Cutting an 11-site piece of the triangular lattice into fragments: lower bounds in the attractive Hubbard model

The sites, with one orbital each, lie on a triangular grid:

 1   2   3   4
   5   6   7   8
     9
  10  11

The 18 nearest-neighbour bonds are 1–2–3–4, 5–6–7–8, 9–10–11, 1–5, 2–5, 2–6, 3–6, 3–7, 4–7, 4–8, 5–9, 6–9 and 9–11. The Hamiltonian is H = −t Σ hᵢⱼ + U Σ nᵢ↑nᵢ↓, where hᵢⱼ = Σσ (c†ᵢσ cⱼσ + h.c.) hops along a bond. Here t = −1 and U = −4, so energies are in units of |t|.

We bound E₀, the lowest energy of this finite lattice model with 11 electrons, using interacting pieces of at most six sites.

Bounds are rounded outwards (lower ones down, upper ones up, after a tiny safety margin that can shift even round values). Gaps and percentages come from the printed numbers.

From above, the best determinant found gives −28.167 and a Lanczos vector of spin 1/2 over 213,444 determinants gives E₀ ≤ −29.588, with a hopping energy of −13.6. For a lower bound, put xᵢ = nᵢ − 1 and qᵢ = xᵢ²/2. Since Σxᵢ = 0, the on-site terms equal −4Σqᵢ, and any multiple μΣxᵢ can be subtracted. If H is cut into pieces, E₀ is at least the sum of their lowest eigenvalues, each taken over all electron numbers N and spins S (Anderson's bound).

Start with the bonds. Each term is shared equally among those of the 18 pieces that contain it. Here μ = 0. Like pieces share a row.

piece | how many | N, S | energy ≥
h₁₂ − 2q₁ − q₂ | 5 | 2, 0 | −2.8861
h₂₃ − (q₂ + q₃) | 4 | 2, 0 | −2.5616
h₂₆ − q₂ − 0.8q₆ | 5 | 2, 0 | −2.5001
h₃₄ − q₃ − (4/3)q₄ | 2 | 2, 0 | −2.6667
h₄₈ − (4/3)q₄ − 2q₈ | 1 | 2, 0 | −3.0001
h₁₀,₁₁ − 2(q₁₀ + q₁₁) | 1 | 2, 0 | −3.2361

So E₀ ≥ −5×2.8861 − 4×2.5616 − 5×2.5001 − 2×2.6667 − 3.0001 − 3.2361 = −48.7470. The pieces' ground states disagree: ⟨q₂⟩ is 0.305 in {2, 6} but 0.338 in {1, 2} (the symmetry-averaged trial state has 0.343). Moving a little of a term to the piece where it contributes the higher energy raises the sum.

The next table tunes the shares, then adds a free-electron piece that spans the whole graph (its minimum is −Σ|one-electron levels|), and then lets overlapping pieces trade terms Sᵢ·Sⱼ, xᵢxⱼ and longer hops that cancel in the sum. Each entry has its own tuned μ. A piece that lies inside a larger one is dropped.

pieces | how many | sites in each | equal | tuned | free piece | trades | gap/hopping energy | seconds
bonds | 18 | 2 | −48.75 | −48.65 | −36.29 | −36.29 | 49% | 2.5
stars (a site and its neighbours) | 6 | 5–6 | −32.89 | −31.52 | −31.52 | −31.34 | 13% | 12
connected triples | 31 | 3 | −39.69 | −35.32 | −33.83 | −33.75 | 31% | 12
triangles | 8 | 3 | −36.27 | −35.37 | −33.84 | −33.84 | 31% | 1.3
connected sets of four | 55 | 4 | −38.96 | −32.64 | −32.60 | −32.41 | 21% | 100
fused triangles (joined in pairs where they share a bond) | 7 | 3–4 | −34.65 | −32.99 | −32.84 | −32.71 | 23% | 1.2

For the stars, the three steps remove 41%, 0% and 5% of the equal shares' gap.

Here is a whole certificate on the stars, with the shares from the column “tuned” rounded. Here μ = −0.4. A piece's slack is its mean in the trial state less its bound.

piece | copies | N, S | energy ≥ | slack
0.6h₁₂ + 0.45h₁₅ + 0.25h₂₃ + 0.35h₂₅ + 0.2h₂₆ + 0.15h₅₆ − 2.1q₁ − 2.2q₂ − 0.05q₃ − 0.65q₅ + 0.05q₆ + 0.2(x₁ + x₂) − 0.05x₃ + 0.15x₅ | 1 | 4, 0 | −3.570 | 0.230
0.4h₁₂ + 0.55h₁₅ + 0.35h₂₅ + 0.15h₂₆ + 0.25(h₅₆ + h₅₉) + 0.05h₆₉ − 1.9q₁ − 0.45q₂ − 2q₅ − 0.15q₆ − 0.05q₉ + 0.2(x₁ + x₅) + 0.15x₂ | 1 | 6, 0 | −3.384 | 0.170
0.35h₂₃ + 0.1h₂₆ + 0.4h₃₄ + 0.3(h₃₆ + h₃₇) + 0.15h₄₇ + 0.2h₆₇ − 0.15q₂ − 2.25q₃ − 0.65q₄ − 0.05q₆ − 0.55q₇ + 0.2x₃ + 0.05(x₆ + x₇) | 1 | 4, 0 | −2.853 | 0.294
0.4h₂₃ + 0.3(h₂₅ + h₅₉) + 0.55(h₂₆ + h₃₆ + h₆₉) + 0.15h₃₇ + 0.6h₅₆ + 0.45h₆₇ − 1.2q₂ − 1.1(q₃ + q₅) − 4.1q₆ − 0.05q₇ − 0.55q₉ + 0.05x₂ + 0.15x₃ + 0.1(x₅ + x₉) + 0.35x₆ − 0.1x₇ | 1 | 8, 0 | −6.004 | 0.603
0.6h₃₄ + 0.15h₃₆ + 0.55h₃₇ + 0.85h₄₇ + h₄₈ + h₇₈ + 0.35h₆₇ − 0.6q₃ − 3.35q₄ + 0.15q₆ − 3.4q₇ − 4q₈ + 0.1x₃ + 0.4(x₄ + x₈) + 0.45x₇ | 1 | 5, 1/2 | −7.908 | 0.401
0.45h₅₉ + 0.4h₆₉ + h₉,₁₀ + h₉,₁₁ + h₁₀,₁₁ − 0.25q₅ + 0.1q₆ − 3.4q₉ − 4(q₁₀ + q₁₁) − 0.05x₅ + 0.3x₉ + 0.4(x₁₀ + x₁₁) | 1 | 6, 0 | −7.902 | 0.335

So E₀ ≥ −3.570 − 3.384 − 2.853 − 6.004 − 7.908 − 7.902 = −31.621. The slacks add up to 2.033, which is this certificate's gap, and 30% of that lies in the piece on {2, 3, 5, 6, 7, 9}. The best entry in the table of all the cuts gives −31.34 ≤ E₀ ≤ −29.588.